How low can the lattice energy of rigid-ion LiNbP₂ be, over all crystal structures?

Ions are modelled as classical hard spheres with central point charges: Li⁺ of radius 0.75 Å, Nb⁵⁺ of radius 0.65 Å and P³⁻ of radius 2.1 Å. Two ions that don't overlap have the energy Z_i Z_j/r, with r in Å, so the unit is e²/(4πε₀ Å), about 14.4 eV. The radii only define a model, which needn't reproduce a real compound. Bound E₀, the infimum of the Ewald energy per formula unit over all periodic arrangements with the composition LiNbP₂, at any density and with any cell.

Bounds are rounded outwards (lower ones down, upper ones up). Gaps come from the printed bounds.

Onsager spreads each charge over its ion's surface. By Newton's theorem no pair energy changes, and the total with the self-energies Z²/(2R) is a nonnegative field energy. So E₀ ≥ −(1/0.75 + 25/0.65 + 18/2.1)/2 ≈ −(1.3333 + 38.4615 + 8.5714)/2 ≥ −24.2. Shells of like sign may overlap, since that only lowers their repulsion. So the cations' shells can grow by δ if the anions' shrink by δ. The best δ solves 1/(0.75 + δ)² + 25/(0.65 + δ)² = 18/(2.1 − δ)², and δ = 0.85 gives E₀ ≥ −(1/1.6 + 25/1.5 + 18/1.25)/2 ≈ −(0.625 + 16.6667 + 14.4)/2 ≥ −15.85.

The contact distances are Li–Li 1.5, Li–Nb 1.4, Li–P 2.85, Nb–Nb 1.3, Nb–P 2.75, P–P 4.2, and the radius ratios are 0.36 and 0.31. Each structure type (or its antitype) below has its free parameters tuned within a range and is shrunk until ions touch. Only the nearest shells are listed.
type | P around Li | P around Nb | touching, to 0.5% | volume (Å³) | E, at most
chalcopyrite (c/a = 2.1) | 4 at 2.85, 4 at 5.22 | 4 at 2.75, 4 at 5.27 | Li–P, Nb–P | 135 | −12.193
γ-LiFeO₂ (c/a = 2) | 6 at 2.97, 8 at 5.14 | 6 at 2.97, 8 at 5.14 | P–P | 105 | −12.150
α-NaFeO₂ (c/a = 4.9) | 6 at 2.97, 8 at 5.14 | 6 at 2.97, 8 at 5.14 | P–P | 105 | −11.768
The first is I-42d with a = 6.358 and c/a = 2.1, Li at (0, 0, 0), Nb at (0, 0, 1/2), P at (0.264, 1/4, 1/8).
The chalcopyrite type lies 3.657 above the better smearing bound. No shells overlap in it, so all of that is field energy.

More generally, replace each pair energy by a smooth h_ij(r) that is no larger beyond contact. If the matrix of Fourier transforms ĥ_ij(k) is positive semidefinite, the sum of h over all pairs and self-pairs is a sum of squares over k, so E₀ ≥ −[h_LiLi(0) + h_NbNb(0) + 2h_PP(0)]/2. A semidefinite program takes h_ij as a Gaussian-smoothed pair energy plus a polynomial in r² times a Gaussian, and interval arithmetic verifies it. Its dual is the relaxed optimum, a set of neighbour shells (uncertified, and counted only above 0.02 neighbours) that no crystal need have. Gaps are relative to the best lattice energy found.
method | P touching Li | P touching Nb | h_LiLi(0), h_NbNb(0), h_PP(0) | lower bound | gap | seconds (per Gaussian width)
ionic radii | – | – | 1.333, 38.462, 4.286 | −24.2 | 98% | –
shifted radii | – | – | 0.625, 16.667, 7.200 | −15.85 | 30% | –
degree 3 | 1.3 | 6.75 | 0.468, 12.272, 7.229 | −13.60 | 12% | 1.8
degree 7 | 1.18 | 5.99 | 0.462, 12.114, 6.917 | −13.21 | 8.3% | 2.2
degree 15 | 1.17 | 5.91 | 0.462, 12.094, 6.895 | −13.173 | 8.0% | 5.8
degree 23 | 1.17 | 5.9 | 0.462, 12.094, 6.894 | −13.172 | 8.0% | 13
So −13.172 ≤ E₀ ≤ −12.193.

nearest shells | relaxed optimum | chalcopyrite type
Li around Li | 4.73 at 4.86, 1.56 at 5.89 | 4 at 4.61, 4 at 6.36
Nb around Li | 1.28 at 4.76, 0.2 at 5.78 | 4 at 4.50, 4 at 4.61
P around Li | 1.17 at 2.85, 3.33 at 5.41 | 4 at 2.85, 4 at 5.22
Nb around Nb | 10.9 at 4.67, 3.05 at 5.66 | 4 at 4.61, 4 at 6.36
P around Nb | 5.9 at 2.75, 17.9 at 5.31 | 4 at 2.75, 4 at 5.27
P around P | 12.8 at 4.20, 9.99 at 6.34 | 2 at 4.37, 4 at 4.55
Without the hard cores between like charges, the bound falls to −14.15, and the optimum has P–P pairs at 3.29.